Bounds on the inversion barrier of PH₃⁺

PH₃⁺ has three equal bonds from P, spaced evenly about the z axis at the polar angle ∠HPz, one of them in the yz plane. The geometries, and the symmetries whose lowest states are wanted, are (each labelled in its own group):
∠HPz | P–H | state | configuration
75° | 1.41 Å | ²A′ in Cs | 4a₁² 2e⁴ 5a₁¹
80° | 1.41 Å | ²A′ in Cs | 4a₁² 2e⁴ 5a₁¹
90° | 1.41 Å | ²B₂ in C₂v | 4a₁² 5a₁² 2b₁² 2b₂¹

At each geometry Ĥ is the Coulomb Hamiltonian of 7 electrons (10 more are frozen) in 7 orbitals: the highest occupied orbitals of restricted Hartree–Fock in cc-pVTZ, and the virtual combinations that complete the STO-3G space by largest overlap. Its rounded integrals define a finite-basis problem, not the continuum one. Bound the energy differences, in mEh, from k Lanczos steps on each Hartree–Fock (HF) determinant. Bounds are rounded outwards. Widths are taken from the printed bounds; other table entries, intermediate steps and diagnostics use unrounded values.

As exceptions, Ritz differences, bounds on differences and percentages based on them come from bounds that are already rounded. The percentage after “at least” is rounded down.

Count each spectrum from its own HF energy (−342.170 Eh at 75°), so that the first Lanczos element is a₁ = 0. Later diagonal elements are a_k, and off-diagonal ones b_k. β is the second level rounded down, proved by an untimed Cholesky factorization of the whole matrix with its lowest state lifted. Percentages are the largest uncertified weights of excitations.
∠HPz | HF energy | states | second level | β | largest part of b₁² | b₁ | a₂ | b₂
75° | 0 | 404 | 93% 2e → 5a₁ | 210 | 31% 2e² → 3e² | 247.99 | 1417.03 | 436.40
80° | 3.23258 | 404 | 93% 2e → 5a₁ | 221 | 30% 2e² → 3e² | 249.65 | 1409.82 | 445.98
90° | 10.53968 | 188 | 81% 5a₁ → 6a₁ | 436 | 13% 4a₁ 5a₁ → 6a₁ 7a₁ | 253.27 | 1390.65 | 465.03

The lowest Ritz value U is an upper bound, and Temple's U − σ²/(β − U) a lower one. Lehmann's, the best from the same moments, is the lowest level after adding the diagonal element that makes β an eigenvalue. Take k = 2. At 75°, U = 1417.03/2 − √(1417.03²/4 + 247.99²) ≈ −42.15, with the residual σ = 436.40×42.15/√(247.99² + 42.15²) = 73.12, so Temple gives −42.15 − 73.12²/252.15 ≈ −63.4. Lehmann's extra element is 210 + 436.40²/(1417.03 − 210 + 247.99²/210) = 337.0, which gives −61.5. At 90°, U = 1390.65/2 − √(1390.65²/4 + 253.27²) ≈ −44.69, with the residual σ = 465.03×44.69/√(253.27² + 44.69²) = 80.81, so Temple gives −44.69 − 80.81²/480.69 ≈ −58.3. Lehmann's extra element is 436 + 465.03²/(1390.65 − 436 + 253.27²/436) = 632.3, which gives −56.6.

To enclose the difference between 90° and 75° (uncertified, 6.737), start from that of the HF energies, add a bound on the first one's correlation energy, and subtract the opposite bound on the second's. The correlation energies shown use Lehmann's bound:
k | ms | correlation, 75° | correlation, 90° | Ritz difference (no bound) | Temple | Lehmann | width/difference
1 | 0.3 | [−292.9, 0] | [−147.2, 0] | 10.5 | [−136.7, 303.5] | [−136.7, 303.5] | 65
2 | 0.5 | [−61.5, −42.1] | [−56.6, −44.6] | 8.0 | [−5.7, 29.4] | [−4.0, 27.5] | 4.7
3 | 0.7 | [−47.2, −44.6] | [−50.1, −48.0] | 7.14 | [4.4, 10.2] | [5.0, 9.8] | 0.71
4 | 0.9 | [−45.67, −45.06] | [−49.27, −48.73] | 6.87 | [5.96, 7.71] | [6.32, 7.48] | 0.17
6 | 1 | [−45.279, −45.224] | [−49.059, −49.024] | 6.74 | [6.676, 6.827] | [6.704, 6.795] | 0.014
8 | 1 | [−45.242, −45.237] | [−49.043, −49.040] | 6.74 | [6.732, 6.745] | [6.733, 6.742] | 0.0013

Against the uncertified −45.239 and −49.041, the printed upper bounds at k = 4 are off by 0.179 and 0.311, which cancel to 0.132 in their difference. In the enclosure they add, along with Lehmann's 0.431 and 0.229, to 1.15 before its own rounding. The first row to prove that 90° lies above 75° is k = 3. Correlation within this space lowers the difference by at least 36%.

∠HPz | largest weights (uncertified) | correlation, k = 8 | above 75° | kJ/mol | CCSD(T), kJ/mol
75° | 97% ROHF | [−45.242, −45.237] | 0 | 0 | 0
80° | 96% ROHF | [−46.389, −46.382] | [2.080, 2.093] | [5.46, 5.50] | 3.6
90° | 96% ROHF | [−49.043, −49.040] | [6.733, 6.742] | [17.67, 17.71] | 12.6

No other symmetry of the same spin in this space falls below these bounds. So in this model any path from 75° through the 90° geometry climbs at least 17.67 kJ/mol; other paths are not bounded. The last column, uncertified, correlates the valence electrons in all of cc-pVTZ. It puts 90° 29% below the middle of its interval, an effect of the small space that the bounds do not cover.